Choosing moments to bound the energy of a triakis tetrahedron in the attractive Hubbard model

The eight sites have one orbital each, and the 18 bonds are 1–2–3–4, 1–3, 1–4, 1–5, 1–6, 1–7, 2–4, 2–5, 2–6, 2–8, 3–5, 3–7, 3–8, 4–6, 4–7 and 4–8. The Hamiltonian is H = −t Σ hᵢⱼ + U Σ nᵢ↑nᵢ↓, where hᵢⱼ = Σσ (c†ᵢσ cⱼσ + h.c.) hops along a bond. Here t = 1 and U = −4, so energies are in units of t.

E₀ is the lowest energy of this finite lattice model with eight electrons. Which of nine families of constraints raise a lower bound on it most?

Bounds are rounded outwards (lower ones down, upper ones up). Unless stated otherwise, gaps and percentages come from the printed numbers.

The one-electron levels are −4.854, −0.618 (three times), 1.618 (three times) and 1.854, so eight free electrons close a shell below a gap of 2.236, at a total of −13.42. With the interaction, the best determinant found gives E₀ ≤ −22.9895, and a Lanczos vector of spin 0 over 4900 determinants gives E₀ ≤ −23.6684. Their difference, 0.6789, serves as the correlation energy.

A ground state makes the matrix ⟨A†B⟩ positive semidefinite for A, B in any list of operators, and has ⟨A†(Σnᵢ − 8)⟩ = 0, so the least ⟨H⟩ under these conditions is a lower bound. The first list has 1, cᵢσ, nᵢ, nᵢ↑nᵢ↓, cᵢ↑cᵢ↓, the spins Sᵢ and their adjoints. Averaging over spin rotations and the 24 permutations of the sites that preserve H leaves 30 unknown moments, and the bound is −29.4165, which up to rounding is the free value plus U for four pairs. No state has the optimal moments found. They make site 1 empty, single and double with probabilities p₀ = 0.612, p₁ = 0.000 and p₂ = 0.388, for which Cauchy–Schwarz limits √(⟨h₁₂⟩² + ⟨h₁₃⟩² + ⟨h₁₄⟩² + ⟨h₁₅⟩² + ⟨h₁₆⟩² + ⟨h₁₇⟩²) to √(8p₁)(√p₀ + √p₂) = 0.00, yet they have √(0.447² + 0.447² + 0.447² + 0.894² + 0.894² + 0.894²) = 1.73.

At site 5 the equations of motion are
  [c₅↑, H] = −c₁↑ − c₂↑ − c₃↑ − 4n₅↓c₅↑,
  [n₅↓c₅↑, H] = −4n₅↓c₅↑ − (n₅↓c₁↑ − S⁻₅c₁↓ + c†₁↓c₅↑c₅↓) − (n₅↓c₂↑ − S⁻₅c₂↓ + c†₂↓c₅↑c₅↓) − (n₅↓c₃↑ − S⁻₅c₃↓ + c†₃↓c₅↑c₅↓).
They suggest some of these nine candidates, each taken together with adjoints, spin-rotated images and i ↔ j:
- Hubbard operators: nᵢ↓cᵢ↑ on the 8 sites
- bond hops: c†ᵢσ cⱼσ′ on the 18 bonds
- spin-dressed electrons: Sᶻᵢcⱼ↑ + S⁻ᵢcⱼ↓ on the 18 bonds
- charge-dressed electrons: nᵢcⱼ↑ on the 18 bonds
- pair-dressed holes: c†ⱼ↓cᵢ↑cᵢ↓ on the 18 bonds
- electron triples: cᵢ↑cᵢ↓cⱼ↑ on the 18 bonds
- spin-dressed Hubbard operators: Sᶻᵢ(nⱼ↓ − ½)cⱼ↑ + S⁻ᵢ(nⱼ↑ − ½)cⱼ↓ on the 18 bonds
- distant charge dressings: nᵢcₖ↑ on the 10 pairs i, k two bonds apart
- two-site density matrices: ρ ⪰ 0 on the 18 bonds

Each round tries every candidate left. The table gives the share of the remaining gap that it closes, and the best is kept. A row ends when its family is kept. We stop after six rounds. Figures for sets whose bounds aren't printed use unrounded values.

candidate | round 1 | round 2 | round 3 | round 4 | round 5 | round 6
Hubbard operators | 88%
bond hops | 85% | 3% | 9% | 2% | 3% | 0.1%
spin-dressed electrons | 55% | 35% | 34% | 44%
charge-dressed electrons | 0% | 52%
pair-dressed holes | 0% | 22% | 50%
electron triples | 0% | 0% | 0% | 6% | 2% | 1%
spin-dressed Hubbard operators | 16% | 20% | 17% | 10% | 14% | 17%
distant charge dressings | 0% | 10% | 34% | 31% | 23%
two-site density matrices | 30% | 0% | 0% | 0% | 0% | 0%

round | added | moments | largest block | seconds for the kept set | E₀ ≥ | gap/correlation energy
1 | Hubbard operators | 40 | 4 | 0.05 | −24.3538 | 101%
2 | charge-dressed electrons | 91 | 13 | 0.1 | −23.9941 | 48%
3 | pair-dressed holes | 168 | 22 | 0.2 | −23.8310 | 24%
4 | spin-dressed electrons | 265 | 31 | 0.6 | −23.7601 | 14%
5 | distant charge dressings | 317 | 34 | 0.9 | −23.7388 | 10%
6 | spin-dressed Hubbard operators | 480 | 43 | 1.5 | −23.7269 | 8.6%

The charge-dressed electrons work together with the Hubbard operators: they raise the bound by under 0.001 in round 1, but by 0.3597 in round 2. Once the Hubbard operators are in, the gain from bond hops falls from 4.865 to 0.023. Leaving one family out of the final set multiplies its gap by 1.80 (Hubbard operators), 2.7 (charge-dressed electrons), 2.2 (pair-dressed holes), 1.78 (spin-dressed electrons), 1.35 (distant charge dressings) and 1.20 (spin-dressed Hubbard operators).

Here are some uncertified moments of the optima found, beside the symmetry-averaged trial state's. Spin correlations are left out where the energy needn't fix them yet.

moment | round 1 | round 2 | round 6 | trial state
⟨n₁⟩ | 0.664 | 0.590 | 0.539 | 0.515
⟨n₅⟩ | 1.336 | 1.410 | 1.461 | 1.486
⟨n₁↑n₁↓⟩ | 0.220 | 0.166 | 0.135 | 0.119
⟨n₅↑n₅↓⟩ | 0.576 | 0.600 | 0.619 | 0.628
⟨h₁₂⟩ | 0.472 | 0.496 | 0.498 | 0.499
⟨h₁₅⟩ | 0.732 | 0.730 | 0.724 | 0.727
⟨S₁·S₂⟩ | – | – | −0.024 | −0.024
⟨S₁·S₅⟩ | – | – | −0.040 | −0.041

The mean occupations per one-electron orbital, each rounded on its own, are:

level | round 1 | round 2 | round 6 | trial state
−4.854 | 1.973 | 1.949 | 1.936 | 1.935
−0.618 | 1.764 | 1.806 | 1.810 | 1.816
1.618 | 0.186 | 0.143 | 0.146 | 0.144
1.854 | 0.175 | 0.204 | 0.198 | 0.184

With the multipliers checked in interval arithmetic, the families kept give −23.7269 ≤ E₀ ≤ −23.6684. For other values of U, here is the bracket with the first list and Hubbard operators, and the share of it that one more family closes.

U | −8 | −2 | 1 | 2 | 4 | 8 | 16
E₀ ≤ | −36.788 | −18.092 | −11.435 | −9.691 | −6.889 | −3.812 | −1.992
E₀ ≥ | −37.978 | −18.351 | −11.525 | −10.038 | −7.996 | −5.789 | −3.744
bond hops | 7% | 1% | 0% | 0.2% | 8% | 18% | 27%
spin-dressed electrons | 18% | 50% | 68% | 71% | 71% | 75% | 86%
charge-dressed electrons | 62% | 48% | 36% | 30% | 21% | 16% | 16%
pair-dressed holes | 23% | 20% | 13% | 10% | 5% | 4% | 4%
electron triples | 0% | 0% | 0% | 0% | 0% | 0% | 0.2%
spin-dressed Hubbard operators | 10% | 28% | 28% | 26% | 24% | 30% | 55%
distant charge dressings | 3% | 15% | 12% | 8% | 3% | 1% | 0.2%
two-site density matrices | 0.2% | 0% | 0% | 0% | 0% | 0.4% | 8%